A particle in a wavy disc with the harmonic 1

A hard wall follows (0.8ρ cos t, ρ sin t), with ρ = 1 + 0.2 cos t. Bound the lowest eigenvalue λ of the continuum −∇² inside.

Bounds, including those on the sums u and v, are rounded outwards (lower ones down, upper ones up). Percentages come from the printed bounds.

The area is 0.816π, so Faber–Krahn gives λ ≥ 7.087. In polar coordinates, these two sums solve −∇²ψ = k²ψ exactly, for k = 2.69 and 2.71:

u = J₀(2.69r) + 0.52 J₁(2.69r) cos θ − 0.3 J₂(2.69r) cos 2θ − 0.06 J₃(2.69r) cos 3θ
v = J₀(2.71r) + 0.52 J₁(2.71r) cos θ − 0.3 J₂(2.71r) cos 2θ − 0.06 J₃(2.71r) cos 3θ

Along the part of the wall that symmetry doesn't repeat, with each term rounded to four decimals and left out if that gives zero:

t | r, θ | u on the wall | v on the wall
0° | 0.960, 0.0° | −0.0885 + 0.2473 − 0.1371 − 0.0139 = 0.0078 | −0.0976 + 0.2446 − 0.1377 − 0.0141 = −0.0048
15° | 0.972, 18.5° | −0.1041 + 0.2300 − 0.1103 − 0.0081 = 0.0075 | −0.1132 + 0.2273 − 0.1109 − 0.0082 = −0.0050
30° | 1.002, 35.8° | −0.1409 + 0.1867 − 0.0444 + 0.0046 = 0.0060 | −0.1497 + 0.1841 − 0.0445 + 0.0046 = −0.0055
45° | 1.034, 51.3° | −0.1769 + 0.1352 + 0.0314 + 0.0145 = 0.0042 | −0.1855 + 0.1330 + 0.0315 + 0.0147 = −0.0063
60° | 1.049, 65.2° | −0.1943 + 0.0877 + 0.0932 + 0.0160 = 0.0026 | −0.2026 + 0.0861 + 0.0934 + 0.0162 = −0.0069
75° | 1.039, 77.9° | −0.1830 + 0.0448 + 0.1306 + 0.0097 = 0.0021 | −0.1914 + 0.0441 + 0.1310 + 0.0098 = −0.0065
90° | 1.000, 90.0° | −0.1380 + 0.1406 = 0.0026 | −0.1469 + 0.1411 = −0.0058
105° | 0.937, 102.1° | −0.0582 − 0.0536 + 0.1228 − 0.0078 = 0.0032 | −0.0674 − 0.0531 + 0.1235 − 0.0079 = −0.0049
120° | 0.859, 114.8° | 0.0504 − 0.1173 + 0.0808 − 0.0105 = 0.0034 | 0.0412 − 0.1166 + 0.0814 − 0.0107 = −0.0047
135° | 0.777, 128.7° | 0.1715 − 0.1849 + 0.0246 − 0.0078 = 0.0034 | 0.1627 − 0.1844 + 0.0248 − 0.0079 = −0.0048
150° | 0.706, 144.2° | 0.2817 − 0.2450 − 0.0312 − 0.0020 = 0.0035 | 0.2735 − 0.2449 − 0.0315 − 0.0021 = −0.0050
165° | 0.657, 161.5° | 0.3582 − 0.2864 − 0.0715 + 0.0032 = 0.0035 | 0.3506 − 0.2865 − 0.0723 + 0.0033 = −0.0049
180° | 0.640, 180.0° | 0.3855 − 0.3010 − 0.0861 + 0.0053 = 0.0037 | 0.3781 − 0.3014 − 0.0871 + 0.0054 = −0.0050

A fine grid with a bound on the second derivative proves u ≥ 0.0021 and v ≤ −0.0046 on the whole wall. As v(0) = 1, a nodal domain of v lies inside, so λ ≤ 2.71² = 7.3441. If u were negative somewhere inside, that nodal domain would have the level 2.69², and so by Faber–Krahn an area of at least 0.7992π. For r ≤ 0.15, |Jₘ(x)| ≤ (x/2)ᵐ/m! gives u ≥ J₀(0.4035) − 0.112 > 0. The remaining area 0.7935π is too small. So u is positive, and by Barta λ ≥ 2.69² = 7.2361. Linear programs for the coefficients, which must leave a margin for the gaps in the grid, give:

highest order | lower | upper | gap/upper | time
0 | 5.2 | 14.2 | 63% | 0.2 s
1 | 5.78 | 8.71 | 34% | 0.3 s
2 | 7.14 | 7.43 | 3.9% | 0.3 s
4 | 7.2819 | 7.2868 | 0.067% | 0.5 s
7 | 7.28404 | 7.28464 | 0.0082% | 0.7 s

The best lower bound, 7.28404, beats Faber–Krahn by 2.8%.